Cutting planes from counting electrons and coupling spins: 10 electrons in 8 orbitals of [CH₂=N···CH₃···H]⁻ with C1 3.65 Å from N and 1.11 Å from H9

The reacting complex [CH₂=N···CH₃···H]⁻, with C1 3.65 Å from N and 1.11 Å from H9, in a straight line. Its heavy atoms lie in the xy plane. Bond lengths in Å: N–C6 1.25; C6–H8 1.08. We keep 10 electrons in 8 localized RHF/def2-SVP orbitals, and freeze the other 16. Filled in the mean field: 1 = p(N), 2 = σ(C6–H8), 3 = sp(N), 4 = πz(N–C6), 5 = σ(C1–H9). Empty: 6 = πz*(N–C6), 7 = σ*(C1–H9), 8 = σ*(C6–H8).

H = Σ h_pq E_pq + ½ Σ (pq|rs)(E_pq E_rs − δ_qr E_ps), where E_pq = a_p†a_q + b_p†b_q, and a and b annihilate up and down electrons. Our bounds are for this finite model, defined by these rounded integrals, with h_pq = h_qp, (pq|rs) = (qp|rs) = (rs|pq) and all others zero. Repulsion integrals under 4 were replaced by their mean field. All energies are in millihartree.
h11 = −3426, h22 = −3101, h33 = −3639, h44 = −3212, h55 = −2072, h66 = −3195, h77 = −1283, h88 = −2341, h12 = 158, h13 = 2, h15 = 4, h17 = −62, h18 = −134, h23 = 36, h28 = −313, h35 = 4, h37 = −29, h38 = −10, h46 = −343, h57 = −94, h78 = −16
(11|11) = 606, (11|22) = 294, (11|33) = 575, (11|44) = 434, (11|55) = 121, (11|66) = 508, (11|77) = 129, (11|88) = 328, (22|22) = 689, (22|33) = 245, (22|44) = 382, (22|55) = 90, (22|66) = 373, (22|77) = 93, (22|88) = 621, (33|33) = 726, (33|44) = 409, (33|55) = 125, (33|66) = 523, (33|77) = 132, (33|88) = 279, (44|44) = 473, (44|55) = 110, (44|66) = 491, (44|77) = 115, (44|88) = 404, (55|55) = 677, (55|66) = 113, (55|77) = 618, (55|88) = 95, (66|66) = 565, (66|77) = 119, (66|88) = 404, (77|77) = 618, (77|88) = 98, (88|88) = 617
(12|12) = 6, (13|13) = 80, (14|14) = 15, (16|16) = 19, (18|18) = 24, (24|24) = 20, (26|26) = 19, (28|28) = 145, (34|34) = 29, (36|36) = 68, (38|38) = 8, (46|46) = 143, (48|48) = 15, (57|57) = 151, (68|68) = 17
(11|12) = −20, (11|17) = 16, (11|18) = 60, (11|28) = 43, (11|37) = 8, (11|38) = 8, (11|46) = 118, (11|57) = 15, (11|78) = 4, (22|12) = 7, (22|13) = −10, (22|17) = 6, (22|18) = −47, (22|23) = −11, (22|38) = −11, (22|46) = −96, (22|57) = 8, (33|12) = −13, (33|17) = 15, (33|18) = 74, (33|28) = 35, (33|37) = 11, (33|38) = 15, (33|46) = 160, (33|57) = 16, (33|78) = 4, (44|12) = −18, (44|17) = 10, (44|18) = 8, (44|23) = −5, (44|28) = 78, (44|37) = 5, (44|57) = 12, (55|13) = 9, (55|17) = −9, (55|18) = 4, (55|28) = 7, (55|37) = −4, (55|46) = 8, (55|57) = −10, (66|12) = −18, (66|17) = 13, (66|18) = 31, (66|23) = −4, (66|28) = 80, (66|37) = 7, (66|38) = 6, (66|46) = 61, (66|57) = 13, (77|13) = 11, (77|17) = −9, (77|18) = 5, (77|28) = 8, (77|46) = 9, (88|13) = −6, (88|17) = 7, (88|18) = −42, (88|23) = −9, (88|28) = 24, (88|38) = −7, (88|46) = −88, (88|57) = 9
(12|28) = −20, (13|38) = 22, (14|16) = 15, (14|68) = 6, (16|48) = 4, (16|68) = 4, (17|46) = 4, (18|28) = 5, (18|46) = 42, (23|46) = 4, (24|26) = −19, (24|36) = 5, (24|48) = 14, (24|68) = −15, (26|36) = −6, (26|48) = −14, (26|68) = 15, (28|46) = −33, (34|36) = 42, (36|48) = 4, (38|46) = 6, (48|68) = −14

How far can a lower bound on the energy E of the lowest singlet be raised by linear inequalities that can be derived by hand, with no new matrix conditions? The variational 2-RDM (two-electron reduced density matrix) lower bound, or bootstrap, is a semidefinite program. Its unknowns are the one- and two-body moments (expectation values), and it minimizes ⟨H⟩ under conditions that the true state meets. The moments that it finds, the minimizer, need not be those of any state. They can be taken real, and averaged over spin rotations and the changes of orbitals' signs that leave H unchanged. We start with the sum rules ⟨N⟩ = 10, ⟨E_pq N⟩ = 10⟨E_pq⟩ and ⟨S²⟩ = 0, and with ⟨O†O⟩ ≥ 0 for every O that removes two electrons (the P condition), adds two (Q) or moves one (G). At each step we try several further conditions, and keep the cheapest that gains at least two thirds as much as the best.

For orbital 1, say, α1 = a1†a1, β1 = b1†b1, α1′ = 1 − α1, n1 = E11, m1 = 2 − n1, S1 is its spin, and z1, s1 and d1 project on zero, single and double occupation. A configuration lists the number of electrons in each orbital. The upper bound comes from a truncated configuration-interaction (CI) trial state, here multireference CISD (up to two electrons moved from 22222000 or 22202200), at −16950.650. Its main configurations, with their weights rounded down, are 22222000 94.7%, 22202200 2.7%, 22220020 0.79%, 20222002 0.59%, 12212101 0.36%, 22022200 0.24%. We build several such states with the help of full CI, which is affordable here, and pick one with a small error. Full CI also guides the search, by showing how much is left to gain. Numbers are computed in floating point unless they are called proved. Proved bounds are rounded outwards. Unproved energies and gains can be off by 1 in their last digit, as we round them so that they add up. Working uses the printed numbers, an expectation value given without working uses the unrounded moments, and a 0 may be a small number rounded.

Step 1. P, Q and G give −16954.574, which leaves a gap of 3.924. We show a few of the moments, rounded, in units of 10⁻⁴. We mostly pick ones that differ a lot from the trial state's, or that a test below depends on.
moment | meaning | trial state | minimizer
d7 | σ*(C1–H9) doubly occupied | 82 | 86
d8 | σ*(C6–H8) doubly occupied | 66 | 79
m2n6 | holes in σ(C6–H8) times electrons in πz*(N–C6) | 24 | 180
n6n7 | electrons in πz*(N–C6) times electrons in σ*(C1–H9) | 10 | 153
n7n8 | electrons in σ*(C1–H9) times electrons in σ*(C6–H8) | 0 | 73
S7·S8 | spin correlation of σ*(C1–H9) and σ*(C6–H8) | 0 | 18
E81E64 | electrons from p(N) to σ*(C6–H8) and from πz(N–C6) to πz*(N–C6) | −1163 | −1525
Against the trial state, the minimizer changes the terms of H that move no electrons by +5.90. Among the others, it saves most on moving two electrons from p(N) and πz(N–C6) to πz*(N–C6) and σ*(C6–H8) (−3.09), then a pair from σ(C6–H8) to σ*(C6–H8) (−1.81), then two electrons from σ(C6–H8) and πz(N–C6) to πz*(N–C6) and σ*(C6–H8) (−1.34).
With K = n6 + n7 + n8 electrons excited, ⟨K(K − 1)⟩/⟨K⟩ would be 1 for double excitations alone. It is 1.02 in the trial state and 1.55 in the minimizer, whose excitations come in larger bunches.

To find the numbered tests, we scan thousands of simple inequalities at the minimizer, and pick a few that it breaks, favouring short ones with a large estimated gain. For contrast, we sometimes add one that it meets.

(1) The spin of σ*(C6–H8) can couple to σ*(C1–H9) only while that holds one electron, and S7·S8 is −¾ in a singlet and ¼ in a triplet. So S7·S8 ≤ ¼ s7.
⟨¼ s7 − S7·S8⟩ = ¼(19) − 18 = −13.25, which is impossible. The trial state gives 0.1.

(2) The spin of σ*(C6–H8) can't pair fully with p(N) and πz*(N–C6) at once. They have spin j ≤ 1, and its product with a spin ½ is at least −(j + 1)/2. So S8·(S1 + S6) ≥ −s8.
⟨s8 + S1·S8 + S6·S8⟩ = 47 + (−37) + (−32) = −22, which is impossible. The trial state gives 10.8. Mixing in 22/32.8 ≈ 67% of the trial state would repair it, so alone it can close at most that much of the gap.

(3) X = α5′ + α8 − α7 takes integer values, so X(X − 1) ≥ 0.
⟨½X(X − 1)⟩ = ⟨α7 − α5′α7 + α5′α8 − α7α8⟩ = 96 − 86 + 2 − 24 = −12, which is impossible. The trial state gives 0.2.

A condition's cost is its number of Lagrange multipliers: one for an equation or inequality, and r(r + 1)/2 for each spin block with r rows, which makes 6304 for P, Q and G. Its gain is the rise in the bound when we add it and solve again.
condition | cost | gain
(1) alone | 1 | 0.137
(2) alone | 1 | 0.161
(3) alone | 1 | 0.221
(1) for every choice of orbitals | 56 | 0.234
(2) for every choice of orbitals | 168 | 0.284
(3) for every choice of orbitals | 168 | 0.314
We keep (3) alone, and the gap falls to 3.703.

Step 2.
moment | meaning | trial state | minimizer
d8 | σ*(C6–H8) doubly occupied | 66 | 79
m2n7 | holes in σ(C6–H8) times electrons in σ*(C1–H9) | 0 | 177
m2n8 | holes in σ(C6–H8) times electrons in σ*(C6–H8) | 264 | 322
n7n8 | electrons in σ*(C1–H9) times electrons in σ*(C6–H8) | 0 | 184
E81E64 | electrons from p(N) to σ*(C6–H8) and from πz(N–C6) to πz*(N–C6) | −1163 | −1457
⟨K(K − 1)⟩/⟨K⟩ is 1.75, against 1.02 in the trial state.

(4) W = 2 S1·S8 + S6·S8 vanishes unless σ*(C6–H8) has an unpaired electron. If only orbital 1 has one too, W ≥ −3/2, and if only 6 has, W ≥ −¾. If both have, W is ¾ in the quartet and −¾ ± ½√3 in the doublets. So, rounding down, W ≥ −(13/8) s8.
⟨(13/8) s8 + 2 S1·S8 + S6·S8⟩ = (13/8)(45) + 2(−38) + (−25) ≈ −27.9, which is impossible. The trial state gives 14.3. So alone it can close at most 27.9/42.2 ≈ 66% of the gap.

(5) X = n8 − m2, the electrons in σ(C6–H8) and σ*(C6–H8) less 2, takes integer values, so X² ≥ X.
⟨X⟩ = ⟨n8 − m2⟩ = 203 − 164 = 39
⟨X²⟩ = ⟨m2 + n8 + 2 z2 + 2 d8 − 2 m2n8⟩ = 164 + 203 + 2(75) + 2(79) − 2(322) = 31
⟨½X(X − 1)⟩ = ½(31) − ½(39) = −4, which is impossible. The trial state gives 4.7. So alone it can close at most 4/8.7 ≈ 46% of the gap.

(6) X = α3′ + α8 + β8 − α2′ − β2′ takes integer values, so X(X − 1) ≥ 0.
⟨½X(X − 1)⟩ = ⟨α2′ + β2′ + α2′β2′ − α2′α3′ − β2′α3′ − α2′α8 − β2′α8 − α2′β8 − β2′β8 + α3′α8 + α3′β8 + α8β8⟩ = 82 + 82 + 75 − 8 − 9 − 81 − 80 − 80 − 81 + 1 + 2 + 79 = −18, which is impossible. The trial state gives 4.8. So alone it can close at most 18/22.8 ≈ 79% of the gap.

condition | cost | gain
(4) alone | 1 | 0.133
(5) alone | 1 | 0.018
(6) alone | 1 | 0.158
(4), (5) and (6) | 3 | 0.285
(5) for every choice of orbitals | 28 | 0.018
(1) for every choice of orbitals | 56 | 0.110
(6) for every choice of orbitals | 168 | 0.179
(2) for every choice of orbitals | 168 | 0.163
(4) for every choice of orbitals | 336 | 0.208
We keep (4), (5) and (6), and the gap falls to 3.418.

Step 3.
moment | meaning | trial state | minimizer
d7 | σ*(C1–H9) doubly occupied | 82 | 86
m5n8 | holes in σ(C1–H9) times electrons in σ*(C6–H8) | 0 | 196
n7n8 | electrons in σ*(C1–H9) times electrons in σ*(C6–H8) | 0 | 209
S6·S7 | spin correlation of πz*(N–C6) and σ*(C1–H9) | 0 | −19
E81E64 | electrons from p(N) to σ*(C6–H8) and from πz(N–C6) to πz*(N–C6) | −1163 | −1426
⟨K(K − 1)⟩/⟨K⟩ is 1.82, against 1.02 in the trial state.

(7) W = S6·S7 − S2·S7 vanishes unless σ*(C1–H9) has an unpaired electron. If only orbital 6 has one too, W ≥ −¾, and if only 2 has, W ≥ −¼. If both have, W is 0 in the quartet and ±½√3 in the doublets. So, rounding down, W ≥ −⅞ s7.
⟨⅞ s7 + S6·S7 − S2·S7⟩ = ⅞(11) + (−19) − 4 ≈ −13.4, which is impossible. The trial state gives 0.4.

(8) An orbital that is empty or doubly occupied acts as a spin ½ (Anderson's pseudospin), which adding a pair flips. W = ¼[(n7 − 1)(n8 − 1) − (E78² + E87²)] is a product of the pseudospins of σ*(C1–H9) and σ*(C6–H8). It is ¼ or −¾ if neither is singly occupied, and otherwise 0. So W ≤ ¼(1 − s8).
⟨¼(1 − s8) − W⟩ = ⟨¼ n7 + ½ d8 − ¼ n7n8 + ½ E87²⟩ = ¼(183) + ½(79) − ¼(209) + ½(0) = 33, so it holds. The trial state gives 74.

(9) The spin of πz*(N–C6) can couple to σ*(C1–H9) only while that holds one electron. So S6·S7 ≥ −¾ s7.
⟨¾ s7 + S6·S7⟩ = ¾(11) + (−19) = −10.75, which is impossible. The trial state gives 0.4.

(10) The spin of σ*(C1–H9) can't pair fully with p(N) and πz*(N–C6) at once. They have spin j ≤ 1. So S7·(S1 + S6) ≥ −s7.
⟨s7 + S1·S7 + S6·S7⟩ = 11 + (−7) + (−19) = −15, which is impossible. The trial state gives 0.2.

condition | cost | gain
(7) alone | 1 | 0.029
(9) alone | 1 | 0.020
(10) alone | 1 | 0.033
(8) for every choice of orbitals | 56 | 0.000
(9) for every choice of orbitals | 56 | 0.043
(1) for every choice of orbitals | 56 | 0.046
(10) for every choice of orbitals | 168 | 0.066
(2) for every choice of orbitals | 168 | 0.066
(7) for every choice of orbitals | 336 | 0.070
We keep (10) for every choice of orbitals, and the gap falls to 3.352.

Step 4. The unit is now 10⁻⁵.
moment | meaning | trial state | minimizer
m1n7 | holes in p(N) times electrons in σ*(C1–H9) | 4 | 666
m5n7 | holes in σ(C1–H9) times electrons in σ*(C1–H9) | 3284 | 3447
n6n7 | electrons in πz*(N–C6) times electrons in σ*(C1–H9) | 100 | 1645
n7n8 | electrons in σ*(C1–H9) times electrons in σ*(C6–H8) | 0 | 1566
E81E64 | electrons from p(N) to σ*(C6–H8) and from πz(N–C6) to πz*(N–C6) | −11626 | −14148
Against the trial state, the minimizer changes the terms of H that move no electrons by +5.89. Among the others, it saves most on moving two electrons from p(N) and πz(N–C6) to πz*(N–C6) and σ*(C6–H8) (−2.10), then a pair from σ(C6–H8) to σ*(C6–H8) (−1.81), then an electron from πz(N–C6) to πz*(N–C6) (−1.26).
⟨K(K − 1)⟩/⟨K⟩ is 1.72, against 1.02 in the trial state.

(11) X = m1 + m5 − n7, or 4 less the electrons in p(N), σ(C1–H9) and σ*(C1–H9), takes integer values, so X² ≥ X.
⟨X⟩ = ⟨m1 + m5 − n7⟩ = 1093 + 1726 − 1830 = 989
⟨X²⟩ = ⟨m1 + m5 + n7 + 2 z1 + 2 z5 + 2 d7 + 2 m1m5 − 2 m1n7 − 2 m5n7⟩ = 1093 + 1726 + 1830 + 2(159) + 2(861) + 2(860) + 2(360) − 2(666) − 2(3447) = 903
⟨½X(X − 1)⟩ = ½(903) − ½(989) = −43, which is impossible. The trial state gives 66. So alone it can close at most 43/109 ≈ 39% of the gap.

(12) X = α5′ + β6 − α7 takes integer values, so X(X − 1) ≥ 0.
⟨½X(X − 1)⟩ = ⟨α7 + α5′β6 − α5′α7 − β6α7⟩ = 915 + 281 − 862 − 442 = −108, which is impossible. The trial state gives 1.

A triangle inequality says that the probabilities of an occupation pattern on three spin orbitals and of its opposite have a nonnegative sum.
condition | cost | gain
(11) alone | 1 | 0.006
(12) alone | 1 | 0.043
(11) for every choice of orbitals | 56 | 0.006
(12) for every choice of orbitals | 168 | 0.043
(2) for every choice of orbitals | 168 | 0.000
(7) for every choice of orbitals | 336 | 0.012
all triangle inequalities | 1120 | 0.143
We keep all triangle inequalities, and the gap falls to 3.209.

Step 5.
moment | meaning | trial state | minimizer
m1n7 | holes in p(N) times electrons in σ*(C1–H9) | 4 | 1123
m3n7 | holes in sp(N) times electrons in σ*(C1–H9) | 0 | 784
m5n6 | holes in σ(C1–H9) times electrons in πz*(N–C6) | 97 | 1648
n6n7 | electrons in πz*(N–C6) times electrons in σ*(C1–H9) | 100 | 1757
E81E64 | electrons from p(N) to σ*(C6–H8) and from πz(N–C6) to πz*(N–C6) | −11626 | −13810
⟨K(K − 1)⟩/⟨K⟩ is 1.72, against 1.02 in the trial state.

(13) X = α1′ + α3′ + α5′ − α7 takes integer values, so X(X − 1) ≥ 0.
⟨½X(X − 1)⟩ = ⟨α7 + α1′α3′ + α1′α5′ − α1′α7 + α3′α5′ − α3′α7 − α5′α7⟩ = 915 + 2 + 236 − 289 + 163 − 202 − 862 = −37, which is impossible. The trial state gives 0.

condition | cost | gain
(13) alone | 1 | 0.071
(12) alone | 1 | 0.000
(12) for every choice of orbitals | 168 | 0.000
We keep (13) alone, and the gap falls to 3.138.

Erdahl's T1 condition is ⟨O†O + OO†⟩ ≥ 0 for any sum O of products of three annihilators. The three-body terms cancel. T2 is like T1, but for products of a creator followed by two annihilators. T2′ extends T2 by letting each of its two squares add its own single annihilators, on any of the same orbitals, to O.
These five additions cost 1293, and close 20% of the gap. Leaving out each addition in turn would lose 0.000, 0.041, 0.000, 0.147 and 0.071. So (10) for every choice of orbitals, for one, could now be dropped. For comparison, P, Q and G would leave 1.580 with all of T1 at a cost of 15792, or 0.632 with all of T2′ at a cost of 164856. On top of all of T2′, our inequalities would add next to nothing.

For the conditions that we kept, the Lagrange multipliers write H as a constant plus terms with nonnegative expectation values (a sum-of-squares certificate, too long to print). Rounding them and the trial state, checking in exact arithmetic and rounding the result outwards proves −16953.789 ≤ E ≤ −16950.649.
Evaluating the certificate in the trial state shows where the remaining gap is, rounded so as to add up: 0.161 in P, 0.876 in Q, 1.876 in G, 0.001 in (3), 0.104 in (4), (5) and (6) and 0.120 in all triangle inequalities. The other conditions have under 0.001 each. Full CI gives −16951.246, so 0.596 of the gap is the trial state's own error.